Nine particles with anharmonic springs: the lowest level of each permutation symmetry

Nine particles of equal mass move in the three-dimensional continuum at zero total momentum, with H = Σpᵢ²/2m + Σv(rᵢⱼ) over 36 pairs and v(r) = r² + 0.1 r⁴. Units are ħ = m = 1. Functions of their positions are sorted by Young diagrams, from the symmetric [9] to the antisymmetric [1,1,1,1,1,1,1,1,1]. Bound the bottom E of the spectrum for each diagram with at most four rows. Which orderings follow?

Bounds and ranges are rounded outwards (lower ends down, upper ends up). Gaps come from the printed numbers.

Pairs. At zero total momentum H is the sum over pairs of ap² + v with a = 2/9 (Hall–Post), so an even pair is above that operator's lowest even level, and an odd pair above its lowest odd one. These are at least 1.488 and 2.525. On average, even pairs outnumber odd ones by the diagram's content, Σ(column − row).
Stars. H is also half the sum, over each choice of a central particle, of the others moving independently around it in ap² + v with a = 1/8 (Lévy-Leblond). They must fill its levels as if each column of the diagram were one kind of fermion. Let Fₙ be the sum of the lowest n states; labels such as 1p count the levels within a partial wave. A column of length n then contributes [(9 − n)Fₙ + nFₙ₋₁]/2. The lowest states are at or above 1.103 (1s) and 1.865 (1p ×3).
diagram | content | even, odd pairs | pairs: E ≥
[9] | 36 | 36, 0 | 53.56
[8,1] | 27 | 31.5, 4.5 | 58.23
[7,2] | 20 | 28, 8 | 61.86
[7,1,1] | 18 | 27, 9 | 62.90
[6,3] | 15 | 25.5, 10.5 | 64.45
[6,2,1] | 12 | 24, 12 | 66.01
[6,1,1,1] | 9 | 22.5, 13.5 | 67.56
[5,4] | 12 | 24, 12 | 66.01
[5,3,1] | 8 | 22, 14 | 68.08
[5,2,2] | 6 | 21, 15 | 69.12
[5,2,1,1] | 4 | 20, 16 | 70.16
[4,4,1] | 6 | 21, 15 | 69.12
[4,3,2] | 3 | 19.5, 16.5 | 70.67
[4,3,1,1] | 1 | 18.5, 17.5 | 71.71
[4,2,2,1] | −1 | 17.5, 18.5 | 72.75
[3,3,3] | 0 | 18, 18 | 72.23
[3,3,2,1] | −3 | 16.5, 19.5 | 73.78
[3,2,2,2] | −6 | 15, 21 | 75.34
Stars beat pairs for none of these; for [3,2,2,2] they give 5 F₄ + 4 F₃ + 4 F₁ ≥ 57.23.

Upper bounds come from one determinant for each column, a product that has exactly that symmetry because the columns fill nested sets of oscillator orbitals, the lowest being exp(−r²/2s), filled in the order x, y, z, xx, xy, xz, yy, …. With Q quanta, their internal kinetic energy is (Q + 12)/2s, and their potential energy is a sum of Talmi integrals Iₖ, the means of v in the densities r²ᵏ exp(−r²/2s). As v is convex in r², any tangent α + λr² lies below it, and that solvable problem bounds E from the same side (envelope theory). The gap to the best lower bound is relative to the trial state's kinetic energy.
diagram | Q | ⟨V⟩ | s | E ≤ | envelope: E ≥ | gap
[9] | 0 | 36I₀ | 0.214 | 53.63 | 52.59 | 0.25%
[8,1] | 1 | (63/2)I₀ + (9/2)I₁ | 0.213 | 58.30 | 57.12 | 0.23%
[7,2] | 2 | (111/4)I₀ + (15/2)I₁ + (3/4)I₂ | 0.211 | 63.00 | 61.67 | 3.4%
[7,1,1] | 2 | 27I₀ + 9I₁ | 0.212 | 62.97 | 61.67 | 0.21%
[6,3] | 3 | (99/4)I₀ + 9I₁ + (9/4)I₂ | 0.21 | 67.72 | 66.23 | 4.2%
[6,2,1] | 3 | (47/2)I₀ + (23/2)I₁ + I₂ | 0.21 | 67.68 | 66.23 | 4.1%
[6,1,1,1] | 3 | (45/2)I₀ + (27/2)I₁ | 0.211 | 67.64 | 66.23 | 0.23%
[5,4] | 4 | (45/2)I₀ + 9I₁ + (9/2)I₂ | 0.209 | 72.47 | 70.82 | 4.3%
[5,3,1] | 4 | (83/4)I₀ + (25/2)I₁ + (11/4)I₂ | 0.209 | 72.41 | 70.82 | 4.2%
[5,2,2] | 4 | 20I₀ + 14I₁ + 2I₂ | 0.209 | 72.38 | 70.82 | 4.1%
[5,2,1,1] | 4 | (77/4)I₀ + (31/2)I₁ + (5/4)I₂ | 0.21 | 72.35 | 70.82 | 4.0%
[4,4,1] | 5 | (75/4)I₀ + 12I₁ + (21/4)I₂ | 0.208 | 77.16 | 75.43 | 4.2%
[4,3,2] | 5 | (35/2)I₀ + (29/2)I₁ + 4I₂ | 0.208 | 77.12 | 75.43 | 4.1%
[4,3,1,1] | 5 | (67/4)I₀ + 16I₁ + (13/4)I₂ | 0.209 | 77.09 | 75.43 | 4.1%
[4,2,2,1] | 5 | 16I₀ + (35/2)I₁ + (5/2)I₂ | 0.209 | 77.06 | 75.43 | 4.0%
[3,3,3] | 6 | 15I₀ + 15I₁ + 6I₂ | 0.208 | 81.85 | 80.05 | 4.2%
[3,3,2,1] | 6 | (55/4)I₀ + (35/2)I₁ + (19/4)I₂ | 0.208 | 81.81 | 80.05 | 4.1%
[3,2,2,2] | 6 | (51/4)I₀ + (39/2)I₁ + (15/4)I₂ | 0.208 | 81.77 | 80.05 | 4.0%

What follows. The bounds order 134 of the 153 pairs of diagrams, through chains of these steps: [9] is below [8,1]; [8,1] is below [7,2] and [7,1,1]; [7,2] and [7,1,1] are below [6,3], [6,2,1] and [6,1,1,1]; [6,3], [6,2,1] and [6,1,1,1] are below [5,4], [5,3,1], [5,2,2] and [5,2,1,1]; [5,4], [5,3,1], [5,2,2] and [5,2,1,1] are below [4,4,1], [4,3,2], [4,3,1,1] and [4,2,2,1]; [4,4,1], [4,3,2], [4,3,1,1] and [4,2,2,1] are below [3,3,3], [3,3,2,1] and [3,2,2,2]. Among them are [7,1,1] < [6,3], [7,1,1] < [5,4] and [6,2,1] < [5,4], where neither diagram comes from the other by moving boxes downwards. The step from [9] to [8,1] costs between 4.60 and 4.74.